Binary alloy on the close-packed bilayer, with V₁, V₁′, V₃, W₁ and W₂

The infinite close-packed bilayer consists of the integer points (x, y, z) with z = 0 or 1 and x − y ≡ z mod 3, with metric R² = x² + xy + y² + 2z². Each site has an occupation n = 0 or 1, and H = Σ V nᵢnⱼ + Σ W nᵢnⱼnₖ, counting each pair once, with couplings labelled by symmetry class. A solute atom has n = 1, and a host atom n = 0. W₁ acts on every image of the equilateral triangle (0,0,0), (1,1,0), (−1,2,0) (1 per site). W₂ acts on every image of the equilateral triangle (0,0,0), (1,1,0), (1,0,1) (3 per site).

class | R² | example | pairs per site
1 | 3 | (0,0,0) to (1,1,0), Δz = 0 | 3
1′ | 3 | (0,0,0) to (1,0,1), Δz = ±1 | 3/2
3 | 9 | (0,0,0) to (3,0,0), Δz = 0 | 3

Bound the least energy per site E₀ at each concentration θ from 0 to 1, for (V₁, V₁′, V₃, W₁, W₂) = (20, −4, 4, 10, 1), (12, 3, 2, −3, 5), (12, 6, 1, 2, −2), (5, 2, 1, −2, −1) and (8, −8, 8, 1, −3).

With spatial averages θ = ⟨n⟩, P = ⟨nᵢnⱼ⟩ and T = ⟨nᵢnⱼnₖ⟩, the energy per site is E = 3V₁P₁ + (3/2)V₁′P₁′ + 3V₃P₃ + W₁T₁ + 3W₂T₂. An inequality that holds in every state of a small cluster can be averaged over all the cluster's symmetry images. That makes it a linear constraint on these moments in any configuration, periodic or not. Below, a, b, c, … are the values on a cluster's sites, in order, and brackets give the classes of their pairs. Coexisting domains of two structures attain the chord between their points (θ, E). Kanamori's method proves a chord to be E₀ by writing E minus the chord as a sum of nonnegative terms.

For (20, −4, 4, 10, 1), E = 60P₁ − 6P₁′ + 12P₃ + 10T₁ + 3T₂. A search of periodic cells suggests these structures, with moments (θ, P₁, P₁′, P₃, T₁, T₂):
I: the pure host; (0, 0, 0, 0, 0, 0); E = 0
II: solute atoms only at (0,0,0), (2,1,1), with periods (2,2,0), (−2,4,0) (8-site cell); (1/4, 0, 1/12, 0, 0, 0); E = −1/2
III: solute atoms only where x + y + z ≡ 0 mod 2 (4-site cell); (1/2, 1/6, 1/3, 1/6, 0, 1/6); E = 21/2
IV: host atoms only where x ≡ 0 mod 3 (6-site cell); (2/3, 1/3, 4/9, 2/3, 0, 2/9); E = 26
V: host atoms only at (0,0,0), (0,2,1), with periods (2,2,0), (−2,4,0) (8-site cell); (3/4, 1/2, 1/2, 1/2, 1/4, 1/4); E = 145/4
VI: the pure solute; (1, 1, 1, 1, 1, 1); E = 79

On the equilateral triangle a (0,0,0), b (1,1,0), c (1,0,1) [ab in class 1; abc in T₂], L₁ = ⟨ab(1−c)⟩ = P₁ − T₂ ≥ 0.
On the regular tetrahedron a (2,−1,0), b (0,0,0), c (1,1,0), d (1,0,1) [ad, bd, cd in class 1′; abd, acd, bcd in T₂], L₂ = ⟨abcd + d(1−a)(1−b)(1−c)⟩ = θ − 3P₁′ + 3T₂ ≥ 0.
Chord I–II is exact, as E + 2θ = 3L₁ + 2L₂ + 57P₁ + 12P₃ + 10T₁ ≥ 0.
On the centred triangle a (0,0,0), b (3,0,0), c (1,1,0), d (0,3,0) [ac, bc, cd in class 1; ab, ad, bd in 3], the integer N = a+b+c+d has ⟨N⟩ = 4θ and ⟨N²⟩ = 4θ + 6P₁ + 6P₃, so (N−1)(N−2) ≥ 0 gives L₃ = 1 − 4θ + 3P₁ + 3P₃ ≥ 0.
On the rhombus a (2,−1,0), b (0,0,0), c (3,0,0), d (1,1,0) [ab, ac, ad, bd, cd in 1; bc in 3], N = a+b+c+d has ⟨N⟩ = 4θ and ⟨N²⟩ = 4θ + 10P₁ + 2P₃, so (N−1)(N−2) ≥ 0 gives L₄ = 1 − 4θ + 5P₁ + P₃ ≥ 0.
Chord II–III is exact, as E − (44θ − 23/2) = 3L₁ + 2L₂ + (1/4)L₃ + (45/4)L₄ + 10T₁ ≥ 0.
On (0,0,0), (1,1,0), (1,0,1) [ac, bc in class 1′; abc in T₂], L₅ = ⟨c(1−a)(1−b)⟩ = θ − 2P₁′ + T₂ ≥ 0.
On the sites of L₄, N = a+b+c+d has ⟨N⟩ = 4θ and ⟨N²⟩ = 4θ + 10P₁ + 2P₃, so (N−2)(N−3) ≥ 0 gives L₆ = 3 − 8θ + 5P₁ + P₃ ≥ 0.
Chord III–IV is exact, as E − (93θ − 36) = 3L₅ + 12L₆ + 10T₁ ≥ 0.
On (0,0,0), (1,1,0) [in class 1], L₇ = ⟨(1−a)(1−b)⟩ = 1 − 2θ + P₁ ≥ 0.
On (0,0,0), (1,1,0), (−1,2,0) [all pairs in class 1; abc in T₁], ⟨a(1−b)(1−c) + b(1−a)(1−c) + c(1−a)(1−b)⟩ = 3θ − 6P₁ + 3T₁, so L₈ = θ − 2P₁ + T₁ ≥ 0.
Chord IV–V is exact, as E − (123θ − 56) = 3L₅ + 12L₆ + 20L₇ + 10L₈ ≥ 0.
On (0,0,0), (3,0,0) [in class 3], L₉ = ⟨(1−a)(1−b)⟩ = 1 − 2θ + P₃ ≥ 0.
Chord V–VI is exact, as E − (171θ − 92) = 3L₅ + 80L₇ + 10L₈ + 12L₉ ≥ 0.

The formation energies E − 79θ are −81/4 (II), −29 (III), −80/3 (IV) and −23 (V). A linear program at fixed θ also bounds E₀, starting from the range that the one-site moment leaves each term alone (Fréchet's inequalities). The table gives its bound at the θ of II, III, IV and V as larger clusters are admitted, and the worst gap there, relative to the 61/8 by which III beats a random arrangement with the same θ, which has E = 145/8.

θ | 1/4 | 1/2 | 2/3 | 3/4 | gap
each term alone (Fréchet) | −3/2 | −3 | 20 | 139/4 | 177%
plus L on ≤ 3 sites | −3/4 | −3/2 | 22 | 145/4 | 157%
plus L on ≤ 4 sites | −1/2 | 21/2 | 26 | 145/4 | 0

For (12, 3, 2, −3, 5), E = 36P₁ + (9/2)P₁′ + 6P₃ − 3T₁ + 15T₂. The candidates are:
I: θ = 0, E = 0
VII: solute atoms only at (0,0,0), (0,2,1), with periods (2,2,0), (−2,4,0) (8-site cell); (1/4, 0, 0, 0, 0, 0); E = 0
VIII: solute atoms only where x ≡ 0 mod 3 (6-site cell); (1/3, 0, 1/9, 1/3, 0, 0); E = 5/2
IX: solute atoms only where x + y ≡ 0 mod 2 (4-site cell); (1/2, 1/6, 1/6, 1/6, 0, 0); E = 31/4
V: θ = 3/4, E = 105/4
VI: θ = 1, E = 117/2

On the sites of L₈, ⟨ab(1−c) + ac(1−b) + bc(1−a)⟩ = 3P₁ − 3T₁, so L₁₀ = P₁ − T₁ ≥ 0.
Chord I–VII is exact, as E = 3L₁₀ + 33P₁ + (9/2)P₁′ + 6P₃ + 15T₂ ≥ 0.
On the regular tetrahedron a (2,−1,0), b (0,0,0), c (1,1,0), d (1,0,1) [ab, ac, bc in 1; ad, bd, cd in 1′], N = a+b+c+d has ⟨N⟩ = 4θ and ⟨N²⟩ = 4θ + 6P₁ + 6P₁′, so (N−1)(N−2) ≥ 0 gives L₁₁ = 1 − 4θ + 3P₁ + 3P₁′ ≥ 0.
On the rhombus a (2,−1,0), b (0,0,0), c (3,0,0), d (1,1,0) [ab, ac, ad, bd, cd in 1; bc in 3; acd in T₁], L₁₂ = ⟨abd + abc + bcd(1−a) + (1−a)(1−b)(1−c)(1−d)⟩ = 1 − 4θ + 5P₁ + P₃ − T₁ ≥ 0.
Chord VII–VIII is exact, as E − (30θ − 15/2) = (9/2)L₄ + (3/2)L₁₀ + (3/2)L₁₁ + (3/2)L₁₂ + 15T₂ ≥ 0.
Chord VIII–IX is exact, as E − ((63/2)θ − 8) = (1/2)L₂ + 3L₄ + 2L₁₁ + 3L₁₂ + (27/2)T₂ ≥ 0.
On (0,0,0), (1,1,0), (1,0,1) [ab in 1; ac, bc in 1′; abc in T₂], L₁₃ = ⟨(1−a)(1−b)(1−c)⟩ = 1 − 3θ + P₁ + 2P₁′ − T₂ ≥ 0.
On the sites of L₈, L₁₄ = ⟨(1−a)(1−b)(1−c)⟩ = 1 − 3θ + 3P₁ − T₁ ≥ 0.
On the sites of L₃, N = a+b+c+d has ⟨N⟩ = 4θ and ⟨N²⟩ = 4θ + 6P₁ + 6P₃, so (N−2)(N−3) ≥ 0 gives L₁₅ = 3 − 8θ + 3P₁ + 3P₃ ≥ 0.
Chord IX–V is exact, as E − (74θ − 117/4) = (23/2)L₂ + (3/8)L₆ + (39/2)L₁₃ + 3L₁₄ + (15/8)L₁₅ ≥ 0.
On the sites of L₁₃, ⟨a(1−b)(1−c) + b(1−a)(1−c)⟩ = 2θ − 2P₁ − 2P₁′ + 2T₂, so L₁₆ = θ − P₁ − P₁′ + T₂ ≥ 0.
Chord V–VI is exact, as E − (129θ − 141/2) = 42L₇ + 6L₉ + (39/2)L₁₃ + 3L₁₄ + (69/2)L₁₆ ≥ 0.
The formation energies E − (117/2)θ are −117/8 (VII), −17 (VIII), −43/2 (IX) and −141/8 (V).

For (12, 6, 1, 2, −2), E = 36P₁ + 9P₁′ + 3P₃ + 2T₁ − 6T₂. The candidates are:
I: θ = 0, E = 0
VII: θ = 1/4, E = 0
VIII: θ = 1/3, E = 2
IX: θ = 1/2, E = 8
IV: θ = 2/3, E = 50/3
X: host atoms only at (0,0,0), (2,1,1), with periods (2,2,0), (−2,4,0) (8-site cell); (3/4, 1/2, 7/12, 1/2, 1/4, 5/12); E = 91/4
VI: θ = 1, E = 44

Chord I–VII is exact, as E = 6L₁ + 30P₁ + 9P₁′ + 3P₃ + 2T₁ ≥ 0.
Chord VII–VIII is exact, as E − (24θ − 6) = 6L₁ + 3L₄ + 3L₁₁ + 6P₁ + 2T₁ ≥ 0.
On the regular tetrahedron a (2,−1,0), b (0,0,0), c (1,1,0), d (1,0,1) [ab, ac, bc in 1; ad, bd, cd in 1′; abd, acd, bcd in T₂], L₁₇ = ⟨abc(1−d) + (1−a)(1−b)(1−c)(1−d)⟩ = 1 − 4θ + 3P₁ + 3P₁′ − 3T₂ ≥ 0.
Chord VIII–IX is exact, as E − (36θ − 10) = 3L₄ + L₁₁ + 4L₁₄ + 2L₁₇ + 6T₁ ≥ 0.
Chord IX–IV is exact, as E − (52θ − 18) = 3L₆ + 3L₁₃ + 5L₁₄ + L₁₇ + 7T₁ ≥ 0.
Chord IV–X is exact, as E − (73θ − 32) = 3L₆ + 19L₇ + 2L₈ + 3L₁₃ + L₁₇ ≥ 0.
Chord X–VI is exact, as E − (85θ − 41) = 34L₇ + 2L₈ + 3L₉ + 3L₁₃ + L₁₇ ≥ 0.
The formation energies E − 44θ are −11 (VII), −38/3 (VIII), −14 (IX), −38/3 (IV) and −41/4 (X). At θ = 1/2 the linear program's bound, with Fréchet's inequalities always kept, drops from 8 to 31/4 without L₁₇. No other single L matters there.

For (5, 2, 1, −2, −1), E = 15P₁ + 3P₁′ + 3P₃ − 2T₁ − 3T₂. The candidates are:
I: θ = 0, E = 0
VII: θ = 1/4, E = 0
IX: θ = 1/2, E = 7/2
X: θ = 3/4, E = 9
VI: θ = 1, E = 16

Chord I–VII is exact, as E = 3L₁ + 2L₁₀ + 10P₁ + 3P₁′ + 3P₃ ≥ 0.
Chord VII–IX is exact, as E − (14θ − 7/2) = (1/4)L₃ + (1/4)L₄ + 2L₁₂ + L₁₇ ≥ 0.
Chord IX–X is exact, as E − (22θ − 15/2) = (3/4)L₆ + 2L₁₄ + (3/4)L₁₅ + L₁₇ ≥ 0.
Chord X–VI is exact, as E − (28θ − 12) = 6L₇ + 3L₉ + 2L₁₄ + L₁₇ ≥ 0.
The formation energies E − 16θ are −4 (VII), −9/2 (IX) and −3 (X).

For (8, −8, 8, 1, −3), E = 24P₁ − 12P₁′ + 24P₃ + T₁ − 9T₂. The candidates are:
I: θ = 0, E = 0
II: θ = 1/4, E = −1
XI: solute atoms only where x − y ≡ 0, 1 mod 9 (6-site cell); (1/3, 1/9, 2/9, 0, 0, 1/9); E = −1
III: θ = 1/2, E = 5/2
XII: host atoms only at (2,−1,0), (0,0,0), (4,1,0), (0,−1,1), (1,0,1), (5,1,1), with periods (3,3,0), (−3,6,0) (18-site cell); (2/3, 4/9, 5/9, 1/3, 2/9, 4/9); E = 74/9
VI: θ = 1, E = 28

Chord I–II is exact, as E + 4θ = 21L₁ + 4L₂ + 3P₁ + 24P₃ + T₁ ≥ 0.
Chord II–XI is exact, as E + 1 = 21L₁ + 4L₂ + L₃ + 21P₃ + T₁ ≥ 0.
On (0,0,0), (3,0,0), (0,3,0) [all pairs in class 3], (a+b+c−1)(a+b+c−2) ≥ 0 gives L₁₈ = 1 − 3θ + 3P₃ ≥ 0.
Chord XI–III is exact, as E − (21θ − 8) = 15L₁ + 3L₃ + 6L₅ + 5L₁₈ + T₁ ≥ 0.
On a (0,0,0), b (1,1,0), c (−1,2,0), d (0,3,0), e (1,0,1), f (−1,1,1), g (2,1,1), k (0,2,1), add these lines, whose means follow the arrows:
  2(b + k) − (a + c + e + f) − 3(d + g) → −6θ
  ab + ac + cd + ef + eg + fk → 6P₁
  −(be + ck) − 2(bg + bk + dk) → −8P₁′
  2(ad + fg) → 4P₃
  2dg − (ak + bf) → 0, in a further class 2, with R² = 6
  abc + efk → 2T₁
  bdk + beg + bgk + cdk − (abe + acf + aef + cfk) → 0
Over 2⁸ states the least sum is −4, so L₁₉ = 2 − 3θ + 3P₁ − 4P₁′ + 2P₃ + T₁ ≥ 0.
Chord III–XII is exact, as E − ((103/3)θ − 44/3) = 5L₁ + 12L₅ + (16/3)L₁₇ + (22/3)L₁₈ + L₁₉ ≥ 0.
Chord XII–VI is exact, as E − ((178/3)θ − 94/3) = 4L₁ + 17L₅ + L₈ + 24L₉ + (22/3)L₁₇ ≥ 0.
The formation energies E − 28θ are −8 (II), −31/3 (XI), −23/2 (III) and −94/9 (XII). At θ = 1/2 the linear program's bound drops from 5/2 to 5/3 without L₁ and 1/6 without L₁₈. No other single L matters there.

The searches whose results were kept took 1 s.